Relaxation rate of a birth–death process with saturable gain

A count n = 0, 1, 2, … rises by one at rate b(n) = n + 8(n + 1)/(n + 3) (division + saturable gain) and falls by one at rate d(n) = 0.1n(n + 1) + 10n/(n² + 1) (recombination with an excess partner + substrate-inhibited removal). Bound the generator's gap Δ, with no cut-off on n.

Bounds are rounded outwards (lower ones down, upper ones up), and the constant B in Hardy's inequality is rounded up. Percentages come from the printed bounds.

For any observable f, the differences f(n+1) − f(n) decay under a tridiagonal matrix whose row n is −d(n), a(n) = b(n) + d(n+1), −b(n+1). Constants drop out, so its lowest level is Δ. A positive trial vector with successive ratios v(n) gives Chen's Barta-type bound Δ ≥ inf κ(n), κ = a(n) − d(n)/v(n−1) − b(n+1)v(n).
With v = 1, κ = (n⁷ + 5n⁶ − 7n⁵ − 199n⁴ − 696n³ − 1310n² − 538n + 344)/[5(n + 3)(n + 4)(n² + 1)(n² + 2n + 2)], and runs 43/15, −2.4, −29/15, −1.23, −0.716, −0.324, …. Its least value is at n = 1, and gives no bound.

From π(n+1)/π(n) = b(n)/d(n+1), the equilibrium π runs 0.0026, 0.0013, 0.0014, 0.0023, 0.0045, 0.0088, 0.0166, 0.0290, 0.0461, 0.0665, 0.0868, 0.1033, 0.1123, 0.1121, 0.1032, 0.0882, 0.0701, 0.0520, 0.0362, 0.0237, 0.0147, 0.0086, …, with median 13 and peaks at 0 and 12. Hardy's inequality gives Δ ≥ 1/(4B), where B is the largest product of a tail's probability and the resistance Σ1/(πb) between it and the median. From the unrounded π, the largest on each side are 0.00390 × 350 for n ≤ 1 and 0.215 × 1.42 for n ≥ 16. So Δ ≥ 1/(4 × 1.37) ≥ 0.182.

To force κ ≥ x, take p(n) = b(n+1)v(n) from the pivots p(n) = a(n) − x − b(n)d(n)/p(n−1). Long values of b, d and a are shown to five digits, but used unrounded:
n | b | d | a | p at x = 0.52, rounded down | at 0.54, up
0 | 8/3 | 0 | 118/15 | 7.34 | 7.33
1 | 5 | 5.2 | 9.6 | 5.53 | 5.52
2 | 6.8 | 4.6 | 11 | 4.82 | 4.8
3 | 25/3 | 4.2 | 647/51 | 4.9 | 4.86
4 | 68/7 | 74/17 | 1332/91 | 5.48 | 5.4
5 | 11 | 64/13 | 3112/185 | 6.41 | 6.26
6 | 110/9 | 1077/185 | 173/9 | 7.6 | 7.32
7 | 13.4 | 7 | 1419/65 | 8.96 | 8.48
8 | 160/11 | 548/65 | 24.643 | 10.4 | 9.65
9 | 47/3 | 414/41 | 8380/303 | 11.9 | 10.8
10 | 218/13 | 1211/101 | 30.871 | 13.4 | 11.8
11 | 125/7 | 4301/305 | 34.285 | 14.9 | 12.5
12 | 284/15 | 2382/145 | 9664/255 | 16.5 | 12.5
13 | 20 | 1612/85 | 8217/197 | 18.2 | 10.9
14 | 358/17 | 4277/197 | 45.723 | 20 | 3.24
15 | 199/9 | 2787/113 | 49.934 | 22.1 | −118
16 | 440/19 | 27.823 | 54.344 | 24.6 | –
17 | 24.2 | 4522/145 | 3832/65 | – | –
As p(16) ≥ b(17), continue with v = 1. Then κ(17 + j) − 0.52 ≥ (5j⁷ + 607j⁶ + 31417j⁵ + 897503j⁴ + 15258628j³ + 154056090j² + 852810350j + 1988695000)/[25(j + 21)(j + 20)(j² + 36j + 325)(j² + 34j + 290)] ≥ 0, so Δ ≥ 0.52. The pivot −118 shows that a finite block has a level at or below 0.54, so Δ ≤ 0.54.

The same two tests, with x optimized:
pivots kept | tail v | Δ ≥ | Δ ≤ | width over the best upper bound | seconds
4 | 1 | none | 1.15 | – | 0.4
8 | 1 | none | 0.590 | – | 0.4
12 | 1 | 0.471 | 0.543 | 14% | 0.4
15 | 1 | 0.5227 | 0.5337 | 2.1% | 0.4
19 | 1 | 0.52872 | 0.52990 | 0.22% | 0.4
23 | 1 | 0.529092 | 0.529178 | 0.016% | 0.4
27 | 1 | 0.529109 | 0.529113 | <0.001% | 0.4

So 0.529109 ≤ Δ ≤ 0.529113, a width of under 0.001% of the upper bound. Hardy reaches 34% of that bound. The test function n has ⟨b⟩/Var n ≈ 19.6/13.2, about 2.81 times that bound (uncertified).